Which excitation classes a density-matrix bound needs: HBP⁻, (8e, 8o)

The model geometry is linear, with these bond lengths in Å: B–P 1.68; B–H 1.21. H is the Coulomb Hamiltonian of 8 electrons in the 8 natural orbitals of a ¹A₁ CASSCF/cc-pVDZ solution, with 7 inner orbitals (5 a₁, 1 b₁, 1 b₂) kept full. This finite model is defined by its integrals in double precision, and its lower bounds say nothing about the continuum.

Orbitals (C2v labels; main atomic weights):
1 (a₁): σ(B–H); H 1s 51%, B 2p 32%
2 (a₁): σ(B–P); P 3p 61%, B 2s 25%
3 (b₁), 4 (b₂): π(B–P); P 3p 62%, B 2p 37%
5 (b₁), 6 (b₂): π*(B–P); B 2p 61%, P 3p 37%
7 (a₁): σ*(B–P, B–H); B 2s 51%, P 3p 23%
8 (a₁): σ*(B–P, B–H); B 2p 43%, H 1s 30%

The determinant Φ with occupations |22220000⟩ lies at −365.9705 hartree. E is H's lowest singlet eigenvalue, in millihartree (mEh) from there, and −E will be called the correlation energy. If operators are sorted by whether each index is filled or empty in Φ, which classes tighten the lower bound?

Energy bounds are rounded outwards (lower ones down, upper ones up). The gaps and percentages that follow come from the printed numbers.

⟨H⟩ is linear in the one- and two-electron density matrices (the moments), so its minimum under conditions that every state obeys is a lower bound, here certified in interval arithmetic. The minimizing moments are called the optimum. With annihilators a, occupations n = a†a and their total N, ⟨B†B⟩ ≥ 0 for any linear combination B of monomials aa (D), a†a† (Q) or a†a (G). For aaa (T1) or a†aa (T2), the three-electron terms cancel in ⟨B†B + BB†⟩ ≥ 0. The moments are spin-invariant, and obey the sum rules ⟨X(N − 8)⟩ = ⟨XS_z⟩ = 0 for X = 1 or a†a.

Full CI (492 ¹A₁ functions) gives a state Ψ with the leading weights |22220000⟩ 0.915, |22111100⟩ 0.018, |22022000⟩ 0.015, |22200200⟩ 0.015, |21121010⟩ 0.0066, |21210110⟩ 0.0066 and occupations 1.978, 1.971, 1.936, 1.936, 0.066, 0.066, 0.030, 0.017. Ψ proves E ≤ −92.467 and is numerically exact, so a lower bound's gap to that is its own slack. DQG gives E ≥ −105.46 in 0.1 s, a gap of 12.993 mEh, or 14% of the correlation energy.

Write o for an annihilator on the filled orbitals 1, 2, 3 and 4, and v for one on the empty 5, 6, 7 and 8. The column Φ has ⟨B†B⟩, or ⟨B†B + BB†⟩, in Φ for a monomial B on distinct spin orbitals. Moments are uncertified. Barring one class of monomials from the B of DQG gives:
class | monomials | Φ | E ≥ without it | factor on the gap
oo (D) | C(8,2) = 28 | 1 | −108.94 | ×1.27
ov (D) | 8×8 = 64 | 0 | −106.48 | ×1.08
vv (D) | C(8,2) = 28 | 0 | −109.02 | ×1.27
o†o† (Q) | C(8,2) = 28 | 0 | −110.02 | ×1.35
o†v† (Q) | 8×8 = 64 | 0 | −106.11 | ×1.05
v†v† (Q) | C(8,2) = 28 | 1 | −109.86 | ×1.34
o†o (G) | 8×8 = 64 | 0 | −147.6 | ×4.24
o†v (G) | 8×8 = 64 | 0 | −525 | ×33.3
v†o (G) | 8×8 = 64 | 1 | −521 | ×33.0
v†v (G) | 8×8 = 64 | 0 | −135.1 | ×3.28

Without vv, the optimum violates D, for example on orbitals 3 [π(B–P)], 5 [π*(B–P)] and 8 [σ*(B–P, B–H)]. Take B₁ = a₃↓a₃↑, B₂ = a₅↓a₅↑ and B₃ = a₈↓a₈↑.
rounded mean of | Ψ | optimum
B₁†B₁ = n₃↑n₃↓ | 0.954 | 0.951
B₂†B₂ = n₅↑n₅↓ | 0.019 | 0.021
B₃†B₃ = n₈↑n₈↓ | 0.003 | 0.004
B₁†B₂ = a†₃↑a†₃↓a₅↓a₅↑ | −0.125 | −0.140
B₁†B₃ = a†₃↑a†₃↓a₈↓a₈↑ | −0.005 | −0.028
B₂†B₃ = a†₅↑a†₅↓a₈↓a₈↑ | 0.002 | −0.006
For B = B₁ + 4B₂ + 4B₃, the last column gives ⟨B†B⟩ = 0.951 + 16×0.021 + 16×0.004 − 8×0.140 − 8×0.028 − 32×0.006 = −0.185, against 0.330 in Ψ.

Without o†o†, the optimum violates Q, for example on orbitals 3 [π(B–P)] and 5 [π*(B–P)]. Take B₁ = a†₅↑a†₅↓ and B₂ = a†₃↑a†₃↓.
rounded mean of | Ψ | optimum
B₁†B₁ = (1−n₅↑)(1−n₅↓) = 1 − n₅↑ − n₅↓ + n₅↑n₅↓ | 0.953 | 0.951
B₂†B₂ = (1−n₃↑)(1−n₃↓) = 1 − n₃↑ − n₃↓ + n₃↑n₃↓ | 0.018 | 0.014
B₁†B₂ = a₅↓a₅↑a†₃↑a†₃↓ = a†₃↑a†₃↓a₅↓a₅↑ | −0.125 | −0.141
In the last column the cross term's size exceeds the Cauchy–Schwarz limit √(0.951×0.014) = 0.115. For B = B₁ + 5B₂, ⟨B†B⟩ = 0.951 + 25×0.014 − 10×0.141 = −0.109, against 0.153 in Ψ.

Without o†v, the optimum violates G, for example on orbitals 3, 4 [π(B–P)] and 5, 6 [π*(B–P)]. Take B₁ = a†₆↑a₄↑, B₂ = a†₆↓a₄↓ and B₃ = a†₃↑a₅↑.
rounded mean of | Ψ | optimum
B₁†B₁ = n₄↑(1−n₆↑) = n₄↑ − n₄↑n₆↑ | 0.965 | 0.860
B₂†B₂ = n₄↓(1−n₆↓) = n₄↓ − n₄↓n₆↓ | 0.965 | 0.860
B₃†B₃ = (1−n₃↑)n₅↑ = n₅↑ − n₃↑n₅↑ | 0.030 | 0.139
B₁†B₂ = a†₄↑a₆↑a†₆↓a₄↓ = −a†₄↑a†₆↓a₆↑a₄↓ | 0.011 | 0.005
B₁†B₃ = a†₄↑a₆↑a†₃↑a₅↑ = a†₃↑a†₄↑a₆↑a₅↑ | −0.047 | −0.339
B₂†B₃ = a†₄↓a₆↓a†₃↑a₅↑ = a†₃↑a†₄↓a₆↓a₅↑ | −0.079 | −0.339
For B = B₁ + B₂ + 2B₃, the last column gives ⟨B†B⟩ = 0.860 + 0.860 + 4×0.139 + 2×0.005 − 4×0.339 − 4×0.339 = −0.426, against 1.568 in Ψ.

Now add one three-index class to DQG. An eigenvalue is the least value of a condition's mean square over B with coefficients of norm 1, here at the DQG optimum (– if above −10⁻⁵).
class | monomials | Φ | eigenvalue | E ≥ | gap closed
ooo (T1) | C(8,3) = 56 | 1 | – | −105.46 | 0%
oov (T1) | C(8,2)×8 = 224 | 0 | −0.0077 | −101.54 | 30%
ovv (T1) | 8×C(8,2) = 224 | 0 | −0.0048 | −101.90 | 27%
vvv (T1) | C(8,3) = 56 | 1 | – | −105.46 | 0%
o†oo (T2) | 8×C(8,2) = 224 | 0 | −0.0043 | −105.12 | 2.6%
o†ov (T2) | 8×8×8 = 512 | 0 | −0.0076 | −101.13 | 33%
o†vv (T2) | 8×C(8,2) = 224 | 1 | – | −105.46 | 0%
v†oo (T2) | 8×C(8,2) = 224 | 1 | – | −105.46 | 0%
v†ov (T2) | 8×8×8 = 512 | 0 | −0.0060 | −102.24 | 25%
v†vv (T2) | 8×C(8,2) = 224 | 0 | – | −105.46 | 0%

Within o†ov, the DQG optimum violates T2, for example on orbitals 1 [σ(B–H)], 2 [σ(B–P)] and 7, 8 [σ*(B–P, B–H)]. Take B₁ = a†₁↓a₈↑a₂↑, B₂ = a†₁↓a₇↑a₂↑ and B₃ = a†₁↓a₇↑a₁↑ (braces are anticommutators).
rounded mean of | Ψ | DQG
{B₁†, B₁} = (1−n₁↓)n₂↑n₈↑ + n₁↓(1−n₂↑)(1−n₈↑) = n₁↓ − n₁↓n₂↑ − n₁↓n₈↑ + n₂↑n₈↑ | 0.0160 | 0.0125
{B₂†, B₂} = (1−n₁↓)n₂↑n₇↑ + n₁↓(1−n₂↑)(1−n₇↑) | 0.0095 | 0.0071
{B₃†, B₃} = n₁↑(1−n₁↓)n₇↑ + (1−n₁↑)n₁↓(1−n₇↑) | 0.0022 | 0.0009
{B₁†, B₂} = [(1−n₁↓)n₂↑ − n₁↓(1−n₂↑)]a†₈↑a₇↑ = −(n₁↓ − n₂↑)a†₈↑a₇↑ | 0.0086 | 0.0092
{B₁†, B₃} = [(1−n₁↓) + n₁↓]a†₂↑a†₈↑a₇↑a₁↑ = a†₂↑a†₈↑a₇↑a₁↑ | −0.0029 | −0.0039
{B₂†, B₃} = [(1−n₁↓)n₇↑ − n₁↓(1−n₇↑)]a†₂↑a₁↑ = −(n₁↓ − n₇↑)a†₂↑a₁↑ | −0.0002 | 0.0008
For B = B₁ − B₂ + B₃, the last column gives ⟨B†B + BB†⟩ = 0.0125 + 0.0071 + 0.0009 − 2×0.0092 − 2×0.0039 − 2×0.0008 = −0.0073, against 0.0051 in Ψ. Alone, this 3×3 block gives E ≥ −105.10, closing 2.8% of the gap.

Two classes in the same B also bring their cross terms. The best six of the 21 pairs within T1 or T2:
pair | their separate shares | E ≥ | gap closed
o†ov with v†vv | 33% and 0% | −98.71 | 52%
o†oo with v†ov | 2.6% and 25% | −98.87 | 51%
o†ov with v†ov | 33% and 25% | −99.07 | 49%
oov with ovv | 30% and 27% | −99.12 | 49%
ovv with ooo | 27% and 0% | −99.72 | 44%
o†ov with v†oo | 33% and 0% | −99.83 | 43%

Across o†ov and v†vv, the DQG optimum violates T2, for example on orbitals 2 [σ(B–P)], 3, 4 [π(B–P)], 5, 6 [π*(B–P)] and 7 [σ*(B–P, B–H)]. Take B₁ = a†₅↓a₆↓a₆↑, B₂ = a†₃↓a₇↓a₂↑ and B₃ = a†₃↓a₆↓a₄↑, with {B₁†, B₂} = 0.
rounded mean of | Ψ | DQG
{B₁†, B₁} = (1−n₅↓)n₆↑n₆↓ + n₅↓(1−n₆↑)(1−n₆↓) = n₅↓ − n₅↓n₆↑ − n₅↓n₆↓ + n₆↑n₆↓ | 0.0389 | 0.0393
{B₂†, B₂} = n₂↑(1−n₃↓)n₇↓ + (1−n₂↑)n₃↓(1−n₇↓) | 0.0100 | 0.0113
{B₃†, B₃} = (1−n₃↓)n₄↑n₆↓ + n₃↓(1−n₄↑)(1−n₆↓) | 0.0093 | 0.0058
{B₁†, B₃} = [n₆↓ + (1−n₆↓)]a†₃↓a†₆↑a₅↓a₄↑ = a†₃↓a†₆↑a₅↓a₄↑ | −0.0149 | −0.0159
{B₂†, B₃} = [(1−n₃↓) + n₃↓]a†₂↑a†₇↓a₆↓a₄↑ = a†₂↑a†₇↓a₆↓a₄↑ | −0.0025 | −0.0049
For B = B₁ + B₂ + 2B₃, the last column gives ⟨B†B + BB†⟩ = 0.0393 + 0.0113 + 4×0.0058 − 4×0.0159 − 4×0.0049 = −0.0094, against 0.0165 in Ψ. Alone, this 3×3 block gives E ≥ −105.44, closing 0.2% of the gap.

Across o†oo and v†ov, the DQG optimum violates T2, for example on orbitals 3, 4 [π(B–P)] and 5, 6 [π*(B–P)]. Take B₁ = a†₃↓a₄↓a₄↑ and B₂ = a†₅↑a₆↑a₄↑.
rounded mean of | Ψ | DQG
{B₁†, B₁} = (1−n₃↓)n₄↑n₄↓ + n₃↓(1−n₄↑)(1−n₄↓) = n₃↓ − n₃↓n₄↑ − n₃↓n₄↓ + n₄↑n₄↓ | 0.0368 | 0.0432
{B₂†, B₂} = n₄↑(1−n₅↑)n₆↑ + (1−n₄↑)n₅↑(1−n₆↑) | 0.0046 | 0.0015
{B₁†, B₂} = [n₄↑ + (1−n₄↑)]a†₄↓a†₅↑a₆↑a₃↓ = a†₄↓a†₅↑a₆↑a₃↓ | −0.0087 | −0.0128
In the last column the cross term's size exceeds the Cauchy–Schwarz limit √(0.0432×0.0015) = 0.0080. For B = B₁ + 3B₂, ⟨B†B + BB†⟩ = 0.0432 + 9×0.0015 − 6×0.0128 = −0.0201, against 0.0260 in Ψ. Alone, this 2×2 block gives E ≥ −105.41, closing 0.4% of the gap.

From the best pair, classes are added according to the eigenvalue that they expose at the last optimum.
added | eigenvalue | spin-adapted operators | E ≥ | gap over −E | DQG gap closed | seconds
o†ov, v†vv | −0.0079 | 280 | −98.71 | 6.8% | 52% | 0.3
v†oo | −0.0059 | 368 | −96.28 | 4.1% | 71% | 0.6
v†ov | −0.0024 | 560 | −94.65 | 2.4% | 83% | 1.2
o†oo | −0.0011 | 648 | −93.669 | 1.3% | 91% | 1.3
o†vv | −0.00040 | 736 | −93.114 | 0.70% | 95% | 1.7
ooo, oov, ovv, vvv | not calculated | 960 | −93.114 | 0.70% | 95% | 1.9

With 29% of the operators, o†ov and v†vv bring 55% of what all of T1 and T2 bring.